The lowest ¹S level of Li⁺, with all forces screened at κ = 1.5

Two electrons move in continuous space around a fixed nucleus of charge 3. In atomic units,
H = p₁²/2 + p₂²/2 − 3exp(−1.5r₁)/r₁ − 3exp(−1.5r₂)/r₂ + exp(−1.5r₁₂)/r₁₂.
The ¹S sector has L = 0, even parity and symmetry in the positions of 1 and 2. Its continuum starts at E∞, the screened 1s energy of Li²⁺. Enclose its lowest level E₁, relative to the binding energy B₁ = E∞ − E₁, taking the bound on E₂ from a homotopy.

Bounds and the final range are rounded outwards (lower ends down, upper ends up). Gaps and shortfalls come from the printed numbers, unless stated otherwise.

The start. Dropping exp(−1.5r₁₂)/r₁₂ leaves H(0), two electrons in −3exp(−1.5r)/r. Counting nodes in interval arithmetic gives −1.33305320 ≤ E∞ ≤ −1.33305319. Every other orbital lies above −0.020, and twice that exceeds E∞, so below E∞ one electron stays in 1s. Screening raises a level by between 0 and 4.5:
orbital | Coulomb | screened ≥ | Coulomb + 4.5
1s | −4.5000 | −1.3331 | 0
There is no 2s level below −0.02.
Adding E∞, the lowest ¹S levels of H(0) are at least −2.6662 (1s²) and −1.3531 (all the rest).

The homotopy. H(t) = H(0) + t exp(−1.5r₁₂)/r₁₂ increases with t, so E₂ ≥ −1.3531, which is H(0)'s bound, holds at t = 1 too, with no intermediate step.

Temple and Lehmann. Take the bound on E₂ as ρ = −1.3531. No level lies between E₁ and ρ, so (H − E₁)(H + 1.3531) ≥ 0. Any ψ with ⟨H⟩ < −1.3531 and variance σ² then gives E₁ ≥ ⟨H⟩ − σ²/(−1.3531 − ⟨H⟩). Temple's bound uses the lowest Rayleigh–Ritz function, and Lehmann's the function that maximizes the right-hand side, among
ψ = P(Ω) exp(−3r₁ − 1.8r₂) + P(Ω − 2) exp(−6.6r₁ − 6.6r₂) + (1 ↔ 2),
where each P(n) is any polynomial of degree n in r₁, r₂, r₁₂ (absent for n < 0). The table gives the Ritz upper bound, that function's variance, the two lower bounds, and the gap from Lehmann to Ritz.
Ω | terms | Ritz | σ² | Temple | Lehmann | gap/B₁ | seconds
0 | 1 | −2.01 | 1.74 | −4.7 | −4.7 | 3.7 | 0.01
1 | 4 | −2.04 | 0.770 | −3.2 | −2.70 | 0.90 | 0.02
2 | 11 | −2.064 | 0.0738 | −2.17 | −2.109 | 0.061 | 0.03
3 | 23 | −2.0654 | 0.0136 | −2.085 | −2.0754 | 0.014 | 0.07
4 | 42 | −2.06559 | 0.00196 | −2.0684 | −2.0671 | 0.0021 | 0.1
5 | 69 | −2.06561 | 2.89e-4 | −2.06602 | −2.06581 | 2.7e-4 | 0.4
6 | 106 | −2.065613 | 3.24e-5 | −2.065659 | −2.065638 | 3.4e-5 | 1
7 | 154 | −2.0656134 | 6.51e-6 | −2.0656226 | −2.0656180 | 6.3e-6 | 2
Interval arithmetic certifies −2.0656180 ≤ E₁ ≤ −2.0656134, and the upper bound gives the scale B₁ ≈ 0.7326.

A certificate of 8 terms:
ψ = (1 − 0.88r₂ + 0.33r₁₂ + 0.52r₂² − 0.45r₁r₂ + 0.61r₁² − 0.13r₁₂² + 0.14r₁r₂r₁₂) exp(−3r₁ − 1.8r₂) + (1 ↔ 2)
has ⟨H⟩ ≈ −2.0520 and σ² ≈ 0.0614. Subtracting 0.0614/0.6989 gives E₁ ≥ −2.140, which is 0.10 B₁ short of the upper bound. Refitting without each term in turn, with unrounded coefficients, multiplies the shortfall by 48, 5.3, 8.8, 5.1, 3.6, 4.2, 3.1, 2.0.

Where the slack in E₁ is. By quadrature, each range of the larger distance holds these shares of the Ritz function's probability and variance:
max(r₁, r₂) | probability at Ω = 6 | σ² at Ω = 2 | σ² at Ω = 6
below 0.2 | 0.4% | 27.5% | 34.0%
0.2 to 0.4 | 6.5% | 46.9% | 15.8%
0.4 to 1 | 53.8% | 19.4% | 39.8%
1 to 3 | 38.9% | 5.6% | 9.0%
above 3 | 0.4% | 0.6% | 1.4%

What follows. One unit of energy is about 27.211 eV, and the approximate values come from the lower ends. The last 2 columns show how far each lower bound falls short of the best upper one, divided by that level's scale.
k | Bₖ | ≈ Bₖ in eV | H(0) | Lehmann
1 | 0.7325602 to 0.7325649 | 19.9 | 0.82 | 6.3e-6
Any second ¹S level is bound by at most 0.021.